Casimir bounds for spins 5/2 on a pair of butterflies linked at the bodies

All 8 sites have spin s = 5/2. H = Σ J Sᵢ·Sⱼ over 12 bonds:
J = 3 on 1–2, 1–5, 2–6, 5–6
J = 1 on 1–3, 1–4, 2–3, 2–4, 5–7, 5–8, 6–7, 6–8
Bound E₀, the lowest of its 1,679,616 energies, by splitting H into solvable pieces.

Bounds are rounded outwards (lower ones down, upper ones up). Gaps, the slack and its shares come from the printed numbers.

If H is a sum of pieces, E₀ is at least the sum of their lowest eigenvalues. S(A) sums the spins on the sites A, so S(A)² = Σ s(s+1) + 2Σ Sᵢ·Sⱼ. Two such spins of sizes a and b, coupled to c (written a ⊗ b → c), have S(A)·S(B) = [c(c+1) − a(a+1) − b(b+1)]/2. Images are under the 16 symmetries generated by (7 8), (3 4), (1 2)(5 6) and (1 5)(2 6)(3 7)(4 8).

Minimizing each bond, E₀ ≥ −4×3×(5/2)×(5/2 + 1) − 8×(5/2)×(5/2 + 1) = −175. That would need S₁·S(2,3,4,5) = −4×8.75 = −35, below its minimum −27.5.

A star is a site with some of its neighbours. A linear program shares the couplings among stars:
  S₁·S(2,3,4,5) ≥ −(5/2)×(10 + 1) = −27.5; likewise S₂·S(1,3,4,6), S₅·S(1,6,7,8) and S₆·S(2,5,7,8)
  0.5 S₁·S(2,5) ≥ −0.5×(5/2)×(5 + 1) = −7.5; likewise S₂·S(1,6), S₅·S(1,6) and S₆·S(2,5)
Pairs in several pieces get their full J: 2×1 + 2×0.5 = 3 on 1–2, 1–5 (and pairs equivalent by symmetry). So E₀ ≥ −4×27.5 − 4×7.5 = −140. No weights do better: ⟨Sᵢ·Sⱼ⟩ = −6.25 on 1–2, 1–3, 1–4, 2–3, 2–4, 5–6, 5–7, 5–8, 6–7, 6–8; −8.75 on 1–5, 2–6 obeys all such inequalities at this energy. But it makes S(1,2,3)² = 26.25 + 2×(−3×6.25) = −11.25, below its minimum 0.75.

Adding triangles:
  0.5 S₁·S(2,5) ≥ −0.5×(5/2)×(5 + 1) = −7.5; likewise S₂·S(1,6), S₅·S(1,6) and S₆·S(2,5)
  0.5 S(1,2,3)² ≥ 0.5×(1/2)×(3/2) = 0.375; likewise S(1,2,4)², S(5,6,7)² and S(5,6,8)²
  2 S₁·S₅ ≥ −2×(5/2)×(5/2 + 1) = −17.5; likewise S₂·S₆
Pairs in several pieces get their full J: 2×1 + 2×0.5 = 3 on 1–2; 2 + 2×0.5 = 3 on 1–5 (and pairs equivalent by symmetry). Subtract the squares' s(s+1) terms, 6×8.75 = 52.5. So E₀ ≥ −4×7.5 + 4×0.375 − 2×17.5 − 52.5 = −116. Bicliques such as S(1,2)·S(3,4) gain nothing.

S(A)², S(B)² and S(A)·S(B) commute, so mixed pieces are solvable too, bonded or not:
  (8/13) S₁·S(2,3,5) + (20/169) S(2,3,5)² is least at 5/2 ⊗ 13/2 → 4: (8/13)×(−75/4) + (20/169)×(195/4) = −75/13 [8 images]
  (7/26) S₁·S(2,5) ≥ −(7/26)×(5/2)×(5 + 1) = −105/26; likewise S₂·S(1,6), S₅·S(1,6) and S₆·S(2,5)
  −(40/169) S₁·S(6,7) + (25/338) S(6,7)² is least at 5/2 ⊗ 4 → 13/2: −(40/169)×10 + (25/338)×20 = −150/169 [8 images]
Pairs in several pieces get their full J: 4×8/13 + 2×7/26 = 3 on 1–2, 1–5; 8/13 + 40/169 + 25/169 = 1 on 1–3; 4×40/169 − 4×40/169 = 0 on 1–6; 40/169 − 40/169 = 0 on 1–7 (and pairs equivalent by symmetry). Subtract the squares' s(s+1) terms, (680/169)×(35/4) = 5950/169. So E₀ ≥ −8×75/13 − 4×105/26 − 8×150/169 − 5950/169 = −1360/13.

Any state's mean energy bounds E₀ from above. A collinear state with 2, 5 down frustrates 1–3, 1–4, 6–7, 6–8 and gives −4×18.75 − 4×6.25 + 4×6.25 = −75. In a coupled state Sᵢ acts as gᵢS(A) (projection theorem), with g = 1 at first. Joining A to B adds the energy K times the product S(A)·S(B), where K = Σ J gᵢgⱼ over the bonds between them:
  Align S(1,6) to 5: g = 1/2.
  Align S(2,5) to 5: g = 1/2.
  Align S(3,4,7,8) to 10: g = 1/4.
  S(1,6) with S(2,5), 5 ⊗ 5 → 1: product (2 − 30 − 30)/2 = −29, K = 4×3×(1/2)×(1/2) = 3, energy −87; g scales by 1/2 and 1/2.
  S(1,2,5,6) with S(3,4,7,8), 1 ⊗ 10 → 9: product (90 − 2 − 110)/2 = −11, K = 8×1×(1/4)×(1/4) = 0.5, energy −5.5.
So E₀ ≤ −87 − 5.5 = −92.5, with S = 9.

method | certified E₀ | relative gap to −97.492
12 bonds | ≥ −175.000 | 80%
+ 48 stars | ≥ −140.000 | 44%
+ 4 triangles | ≥ −116.000 | 19%
+ 3 bicliques | ≥ −116.000 | 19%
20 pieces as above | ≥ −104.616 | 7.3%
SDP, ⟨O†O⟩ ≥ 0 for O linear in the spins (7 moments, <0.1 s) | ≥ −116.667 | 20%
SDP, O quadratic (67 moments, 0.1 s) | ≥ −99.309 | 1.9%
collinear | ≤ −75.000 | 23%
coupled | ≤ −92.500 | 5.1%
matrix-product state (36 multiplets kept, S = 0, 1 s) | ≤ −97.492 | 0

Uncertified ⟨Sᵢ·Sⱼ⟩, averaged over images, in the matrix-product state (coupled state in brackets): −5.86 (−7.25) on 1–2, −2.19 (−0.69) on 1–3, −7.46 (−7.25) on 1–5. The last split's slack, −97.492 + 104.616 = 7.124, divides among its pieces by how far their means in that state (from unrounded correlations) exceed their minima:
piece | mean | minimum | share with images
(8/13) S₁·S(2,3,5) + (20/169) S(2,3,5)² | −5.315 | −75/13 | 51%
(7/26) S₁·S(2,5) | −3.59 | −105/26 | 25%
−(40/169) S₁·S(6,7) + (25/338) S(6,7)² | −0.677 | −150/169 | 24%